Sums of squares for a spin-½ chain of period two with XZ, ZX, YY and X terms

Each cell n ∈ ℤ has two spins ½, with Pauli matrices (Xₙ, Yₙ, Zₙ) and (X′ₙ, Y′ₙ, Z′ₙ), and

H = Σₙ [X′ₙZₙ₊₁ + 2 (Z′ₙXₙ₊₁ + Xₙ) − 0.25 YₙY′ₙ − X′ₙ].

Bound the ground-state energy per cell, e, by writing H as a constant plus squares.

Bounds are rounded outwards (lower ones down, upper ones up), but values after ≈ are rounded to the nearest. Gaps come from the printed numbers.

Term by term, e ≥ −6.25. Anticommuting terms do better: (X′₁Z₂ + 2X₂)² = 5 and (2Z′₁X₂ − 0.25Y₁Y′₁ − X′₁)² = 5.0625, so e ≥ −√5 − 2.25 ≥ −4.487.

A square A†A has a nonnegative mean, and a Pauli string's lies in [−1, 1]. Write ≃ for equality once summed over translates.
A = 9 − 4X′₁ + 8Z′₁X₂ has A†A = 161 − 72X′₁ + 144Z′₁X₂.
B = 9 + 8X₂ + 4X′₁Z₂ − Y₂Y′₂ has B†B = 162 + 144X₂ + 72X′₁Z₂ − 18Y₂Y′₂ ≃ 162 + 144X₁ − 18Y₁Y′₁ + 72X′₁Z₂.
The summand of H is then ≃ (1/72) A†A + (1/72) B†B − 323/72, so e ≥ −323/72 ≈ −4.4861. That does no better than the anticommuting sets.

Matrix-product states of bond dimension χ give e ≤ −4.476978 (χ = 2) and −4.476980 (χ = 4 to 32). From its unrounded means, the best has ⟨A†A⟩ = 0.211 and ⟨B†B⟩ = 0.4463. With their weights these contribute 0.00293 + 0.00620 = 0.00913, which up to rounding is its excess over −323/72. The best product state found has −4.265421, which puts the correlation energy at about 0.211559. Gaps to −4.476980 below are fractions of that.

A semidefinite program finds the best squares built from all strings, of limited length, in a window of sites (ordered 1, 1′, 2, …), with leftover terms of H bounded by their size:

most factors | most sites spanned | window | strings | e ≥ | gap | time
1 | 1 | 4 | 13 | −4.4861 | 4.3% | 0.01 s
1 | 1 | 12 | 37 | −4.4850 | 3.8% | 0.03 s
2 | 2 | 4 | 40 | −4.47759 | 0.29% | 0.03 s
2 | 2 | 10 | 112 | −4.476982 | 0.00095% | 0.6 s

So −4.476982 ≤ e ≤ −4.476980. The lower bound comes from the row (2, 2, 10), by a separate certificate that is not printed.

uncertified mean | best row's optimum | trial state
X′ₙZₙ₊₁ | −0.446 | −0.446
Z′ₙXₙ₊₁ | −0.893 | −0.893
YₙY′ₙ | 0.039 | 0.039
X′ₙ | 0.447 | 0.447
Xₙ | −0.894 | −0.894